The saturation field of the spin-½ Heisenberg trimerized chain

Each cell n ∈ ℤ has spins aₙ, bₙ and cₙ of length ½ (ħ = 1), and

H = H₀ − h Sᶻ_total, with H₀ = Σₙ [aₙ·bₙ + bₙ·cₙ + 0.5 cₙ·aₙ₊₁].

Bracket h_sat, the least h at which the polarized state is a ground state.

Upper bounds are rounded up.

The polarized state has ⟨H₀⟩ = 2 × 1/4 + 0.5 × 1/4 = 0.625 per cell. A magnon (one spin lowered by a step) of momentum k costs an eigenvalue of h + T, where the Hermitian matrix T has

T_aa = −0.75, T_bb = −1, T_cc = −0.75, T_ab = 0.5, T_ac = 0.25 e^(−ik), T_bc = 0.5.

With u = cos k, det(h + T) = h³ − 2.5h² + 1.5h + 0.125u − 0.125. This is h(h − 1)(h − 1.5) at k = 0 and (h − 0.5)(h² − 2h + 0.5) at k = π. Over all k, the largest root in h occurs at k = π. Below it a magnon lowers the energy, so h_sat ≥ h₁ = (2 + √2)/2 ≈ 1.707107.

For each spin let ν = ½ − Sᶻ and β = S⁺. Then, summing the quadratic form over sites, H = const + β†(h + T)β + V, with

V = Σₙ [ν(aₙ)ν(bₙ) + ν(bₙ)ν(cₙ) + 0.5 ν(cₙ)ν(aₙ₊₁)].

Every part is nonnegative at h₁, so h_sat = h₁ exactly.

For comparison, H is the sum of the translates of

K = a₂·b₂ + b₁·c₁ + (1/2) c₁·a₂ − h[aᶻ₂ + (1/2) (bᶻ₁ + bᶻ₂) + cᶻ₁],

whose polarized state lies below all its states with 1, 2, 3 and 4 magnons beyond h ≈ 1.70711, 1.581, 0.619 and 0.000, so h_sat ≤ 1.70711.

With coupling g on cₙ·aₙ₊₁, the cluster a₁…c₂ confirms each h₁ as h_sat to 0.00001:

g | h₁ | reached at
−0.5 | 1.5 | k = 0
0.25 | (7 + √33)/8 ≈ 1.5931 | k = π
0.75 | (9 + √33)/8 ≈ 1.8431 | k = π
1 | 2 | k = π
1.5 | (3 + √3)/2 ≈ 2.3660 | k = π
2 | (7 + √17)/4 ≈ 2.7808 | k = π